How small can U³⁵⁺ be?

The uranium ion U³⁵⁺ has 57 electrons and a fixed nucleus, with H = Σᵢ(−½∇ᵢ² − 92/rᵢ) + W (continuum, nonrelativistic, atomic units), where W sums 1/rᵢⱼ over 1596 pairs. What do bounds on energies prove about ⟨Σrᵢ⟩, ⟨Σrᵢ²⟩ and ⟨Σ1/rᵢ²⟩ in an exact ground state, of energy E?

Bounds are rounded outwards (lower ones down, upper ones up), as are the two percentages that pin ⟨Σ1/rᵢ²⟩. The gap and percentages come from the printed numbers.

The Hartree–Fock determinant [Kr] 4d¹⁰ 4f¹¹ ⁴I° gives E ≤ −25052. So for an observable A and any number t, a lower bound L on H + tA gives, in the ground state, t⟨A⟩ ≥ L − E ≥ L + 25052. Smearing the 57 electrons to Gaussians of width s lowers their repulsion, and their difference from a screening charge (charges q shaped like exp(−r²/a²)) has a positive Coulomb energy. Dropping that square gives Onsager's inequality W ≥ Σᵢu(rᵢ) − D, with u(r) = maxₛ[Σq erf(r/√(a² + s²))/r − 1/(√(2π)s)] and D = ΣΣqq′/√(π(a² + a′²)). That leaves independent electrons, whose lowest levels we add up. At t = 0, (q, a) = (1.7, 0.016), (5.4, 0.044), (15.9, 0.11), (33.9, 0.29) gives D ≤ 7036.70 (the unrounded sum of self-energies near 72.1, 264, 917, 1581 and cross terms near 221, 274, 224, 818, 704, 1961). At a few radii, with one term for each Gaussian and the smeared electron's self-energy last, adding the terms as rounded:

r | best s | u(r) | screened charge 92 − ru
0.01 | 0.011 | 91 + 132 + 162 + 132 − 36 = 481 | 87.2
0.02 | 0.014 | 69 + 124 + 160 + 132 − 28 = 457 | 82.9
0.05 | 0.023 | 33.6 + 91.3 + 149.7 + 130.2 − 17.3 = 387.5 | 72.6
0.1 | 0.036 | 17.0 + 53.3 + 123.7 + 126.0 − 11.1 = 308.9 | 61.1
0.2 | 0.062 | 8.5 + 27.0 + 77.5 + 111.8 − 6.4 = 218.4 | 48.3
0.5 | 0.15 | 3.40 + 10.80 + 31.80 + 65.74 − 2.66 = 109.08 | 37.5
1 | 0.40 | 1.70 + 5.40 + 15.89 + 33.76 − 1.00 = 55.75 | 36.3

Lower bounds on the filled levels of −½∇² − 92/r + u are 1s² −3767.44, 2s² −695.49, 2p⁶ −676.40, 3s² −209.29, 3p⁶ −199.59, 3d¹⁰ −181.02, 4s² −83.07, 4p⁶ −78.48, 4d¹⁰ −69.84, 4f¹¹ −58.01, so E ≥ −18384.11 − 7036.70 ≥ −25421. That gap, 369 or 1.5% of the upper bound's size, gets divided by t, so t can't be small, while a large t distorts the atom.

The virial theorem puts the kinetic energy at T ≤ 25421. Hardy's inequality gives ⟨Σ1/rᵢ²⟩ ≤ 8T ≤ 203368. Filling oscillator shells, 2 × 1.5 + 6 × 2.5 + 12 × 3.5 + 20 × 4.5 + 17 × 5.5 = 243.5, gives ⟨Σrᵢ²⟩ ≥ 243.5²/2T ≥ 1.16. Filling hydrogenic ones gives ⟨Σ1/rᵢ⟩ ≤ 2√((2/2 + 8/8 + 18/18 + 29/32)T) ≤ 631, so ⟨Σrᵢ⟩ ≥ 57²/631 ≥ 5.1. Adding tA to the one-electron potential, and refitting the screening, gives, around the best t:

A | t | L | ⟨A⟩
Σ1/rᵢ² | −0.015 | −26143 | ≤ 72734
Σ1/rᵢ² | −0.03 | −26975 | ≤ 64100
Σ1/rᵢ² | −0.07 | −30116 | ≤ 72343
Σ1/rᵢ² | 0.02 | −24590 | ≥ 23100
Σ1/rᵢ² | 0.05 | −23547 | ≥ 30100
Σ1/rᵢ² | 0.1 | −22170 | ≥ 28820
Σrᵢ | 150 | −23622 | ≥ 9.5
Σrᵢ | 300 | −21980 | ≥ 10.2
Σrᵢ | 700 | −18020 | ≥ 10.0
Σrᵢ² | 300 | −24397 | ≥ 2.18
Σrᵢ² | 700 | −23314 | ≥ 2.48
Σrᵢ² | 1500 | −21558 | ≥ 2.32

With the term 700r², (q, a) = (1.5, 0.015), (4.9, 0.04), (11.5, 0.092), (39.1, 0.21) gives D ≤ 8352.51 and, per electron, the lower bounds 1s² −3721.78, 2s² −653.44, 2p⁶ −633.86, 3s² −161.62, 3p⁶ −152.85, 3d¹⁰ −136.62, 4s² 0.91, 4p⁶ 3.69, 4d¹⁰ 7.56, 4f¹¹ 9.02, so H + tA ≥ −14961.36 − 8352.51 ≥ −23314. Hence ⟨Σrᵢ²⟩ ≥ (−23314 + 25052)/700 ≥ 2.48.

With the term 300r, (q, a) = (1.5, 0.015), (5.6, 0.042), (12.7, 0.1), (37, 0.22) gives D ≤ 8170.65 and, per electron, the lower bounds 1s² −3722.41, 2s² −641.32, 2p⁶ −624.04, 3s² −137.26, 3p⁶ −129.31, 3d¹⁰ −114.85, 4s² 20.99, 4p⁶ 24.22, 4d¹⁰ 29.47, 4f¹¹ 34.50, so H + tA ≥ −13809.08 − 8170.65 ≥ −21980. Hence ⟨Σrᵢ⟩ ≥ (−21980 + 25052)/300 ≥ 10.2.

The term −0.03/r² lowers the effective l of s states to √(¼ − 0.06) − ½ = −0.064. Then (q, a) = (1.6, 0.014), (5.7, 0.043), (16, 0.11), (33.6, 0.29) gives D ≤ 7117.18 and, per electron, the lower bounds 1s² −4353.55, 2s² −756.76, 2p⁶ −692.26, 3s² −223.27, 3p⁶ −203.03, 3d¹⁰ −182.40, 4s² −87.17, 4p⁶ −79.52, 4d¹⁰ −70.28, 4f¹¹ −58.23, so H + tA ≥ −19857.69 − 7117.18 ≥ −26975. Hence ⟨Σ1/rᵢ²⟩ ≤ (−26975 + 25052)/(−0.03) ≤ 64100.

For comparison, per electron in the determinant's (not canonical) orbitals:

subshell | ⟨1/r²⟩ | ⟨r⟩ | ⟨r²⟩
1s | 16758 | 0.0164 | 0.000361
2s | 1902 | 0.0687 | 0.00553
2p | 636 | 0.0580 | 0.00406
3s | 449 | 0.170 | 0.0331
3p | 150 | 0.162 | 0.0302
3d | 88.1 | 0.140 | 0.0228
4s | 129 | 0.355 | 0.142
4p | 42.9 | 0.354 | 0.141
4d | 24.4 | 0.347 | 0.137
4f | 15.3 | 0.324 | 0.121
sum over all 57 | 44743 | 13.1 | 4.34

So ⟨Σ1/rᵢ²⟩, of which 1s supplies 75%, is pinned between 67% and 144% of the determinant's value. The bound on ⟨Σrᵢ⟩ reaches 78% (from T alone, 39%), and that on ⟨Σrᵢ²⟩, of which 4d supplies 32%, reaches 57% (from T alone, 27%). Neither gets an upper bound, since for t < 0 the energy is unbounded below.